A particle in a floor plan of 15 rectangles

· · · A ·
B C D E ·
F G H I J
K L M N O

The columns are 1, 4, 2, 1 and 1 wide, and the rows, from the top, 4, 1, 4 and 2 high. Bound the lowest eigenvalue λ of the continuum −∇² in the lettered region, with ψ = 0 on its walls. Which shared edges matter most to the lower bound?

Bounds are rounded outwards (lower ones down, upper ones up). Gaps and losses come from the printed bounds.

Enlarging the region lowers λ, so the enclosing 9×11 box gives λ ≥ π²(1/81 + 1/121) ≥ 0.2034. Rounding it into a disc of the same area 66 also lowers it (Faber–Krahn), so λ ≥ 2.4048²π/66 ≥ 0.2752. Along a wall-to-wall chord of length ℓ, the kinetic energy is at least π²/ℓ² per unit probability. Summed over the axis-parallel chords through a point, 1/ℓ² is 1/121 + 1/81 = 202/9801 in I and N; 1/121 + 1/64 = 185/7744 in E; 1/81 + 1/49 = 130/3969 in F, G, H, K, L and M; 1/64 + 1/49 = 113/3136 in B, C and D; 1/81 + 1/36 = 13/324 in J and O; 1/121 + 1 = 122/121 in A. So λ ≥ 202π²/9801 ≥ 0.2034.

The inscribed 8×7 rectangle BCDEFGHIKLMN gives λ ≤ 113π²/3136 ≤ 0.3557. A better trial state mixes the normalized ground states of two rectangles, each extended by zero: u₁ on BCDEFGHIKLMN (8×7, level 0.3557) and u₂ on FGHIJKLMNO (9×6, level 0.3961). Where they overlap, (∫uᵢuⱼ, ∫∇uᵢ·∇uⱼ) is (0.942, 0.305) for u₁u₂. These are rounded to the safe side, and ψ = 5u₁ + 2u₂ has ∫ψ² ≥ 47.84 and ∫|∇ψ|² ≤ 16.5769, so λ ≤ 0.3466.

Hersch's method gives each shared edge its own number p, and adds p∫ψ² over that edge to the energy on one side and −p∫ψ² on the other, which changes nothing in total. Each rectangle then separates into intervals with these Robin coefficients at their ends (∞ at walls), and λ is at least the lowest rectangle's level. The table gives each interval's two coefficients and its ground state, with rounded constants and coordinates measured within the rectangle, and adds up the exact levels, each rounded down.

rectangle | x ends: ground state | y ends: ground state | level ≥
A | (∞, ∞): sin(πx) | (−3.089, ∞): sinh(3.09(4−y)) | 9.8696 − 9.5420 = 0.3276
B | (∞, −0.959): sin(0.349x) | (−0.931, ∞): sin(0.452(1−y)) | 0.1219 + 0.2041 = 0.3260
C | (0.959, 0.067): sin(0.352x + 0.35) | (−0.932, ∞): sin(0.449(1−y)) | 0.1237 + 0.2012 = 0.3249
D | (−0.067, 0.425): cos(0.347x + 0.19) | (−0.931, ∞): sin(0.452(1−y)) | 0.1207 + 0.2041 = 0.3248
E | (−0.425, ∞): sin(1.24(1−x)) | (−1.223, 3.089): sinh(1.10(1−y) + 0.37) | 1.5395 − 1.2125 = 0.3270
F | (∞, −0.958): sin(0.353x) | (0.357, 0.931): sin(0.449(4−y) + 0.45) | 0.1249 + 0.2011 = 0.3260
G | (0.958, 0.065): sin(0.351x + 0.35) | (0.358, 0.932): sin(0.449(4−y) + 0.45) | 0.1230 + 0.2014 = 0.3244
H | (−0.065, 0.434): cos(0.353x + 0.18) | (0.353, 0.931): sin(0.448(4−y) + 0.45) | 0.1245 + 0.2003 = 0.3248
I | (−0.434, 0.995): sin(0.330(1−x) + 0.32) | (0.355, 1.223): sin(0.465(4−y) + 0.36) | 0.1086 + 0.2161 = 0.3247
J | (−0.995, ∞): sin(0.122(1−x)) | (0.435, ∞): sin(0.558(4−y)) | 0.0149 + 0.3115 = 0.3264
K | (∞, −0.959): sin(0.349x) | (∞, −0.357): sin(0.450y) | 0.1219 + 0.2026 = 0.3245
L | (0.959, 0.065): sin(0.351x + 0.35) | (∞, −0.358): sin(0.449y) | 0.1230 + 0.2012 = 0.3242
M | (−0.065, 0.407): cos(0.342x + 0.19) | (∞, −0.353): sin(0.456y) | 0.1169 + 0.2079 = 0.3248
N | (−0.407, 0.922): sin(0.345(1−x) + 0.36) | (∞, −0.355): sin(0.453y) | 0.1191 + 0.2053 = 0.3244
O | (−0.922, ∞): sin(0.480(1−x)) | (∞, −0.435): sin(0.308y) | 0.2303 + 0.0950 = 0.3253

Hence λ ≥ 0.3242, set by L. Subdividing tightens this. Each row below uses the optimal p on its grid for the lower bound, and Rayleigh–Ritz with piecewise biquadratic functions for the upper one. Graded parts grow as 1:3:5:… from both ends.

parts per side | numbers p | functions | lower | upper | gap/upper | time
1 | 21 | 43 | 0.3246 | 0.3269 | 0.70% | 10 ms
2 equal | 102 | 205 | 0.3250 | 0.3261 | 0.34% | 30 ms
4 equal | 444 | 889 | 0.32533 | 0.32586 | 0.16% | 80 ms
8 equal | 1848 | 3697 | 0.32554 | 0.32580 | 0.080% | 0.2 s
8 graded | 1848 | 3697 | 0.32565 | 0.32577 | 0.037% | 0.5 s
16 graded | 7536 | 15073 | 0.325726 | 0.325759 | 0.010% | 1.3 s

The certificate's 0.3242 closes 97% of the gap between Faber–Krahn's 0.2752 and the upper bound 0.325759.

The undivided rectangles give 0.3246 with optimal p. Here one edge at a time is held at p = 0, a plain Neumann cut, and the others are re-optimized.

edge | size of its best p | λ ≥ | loss
C–G | 0.93 | 0.2415 | 0.0831
F–G | 0.96 | 0.2570 | 0.0676
I–J | 1.00 | 0.2643 | 0.0603
G–L | 0.36 | 0.2698 | 0.0548
H–I | 0.43 | 0.2721 | 0.0525
D–H | 0.93 | 0.2834 | 0.0412
H–M | 0.35 | 0.3023 | 0.0223
G–H | 0.07 | 0.3154 | 0.0092
K–L | 0.96 | 0.3161 | 0.0085
E–I | 1.22 | 0.3178 | 0.0068
N–O | 0.92 | 0.3188 | 0.0058
M–N | 0.41 | 0.3200 | 0.0046
I–N | 0.35 | 0.3218 | 0.0028
B–C | 0.96 | 0.3237 | 0.0009

No other edge costs more than the last row. The largest p, 3.09 at A–E, isn't the most needed: its two rectangles hold <0.1% of the best trial state, and those of C–G hold 53%.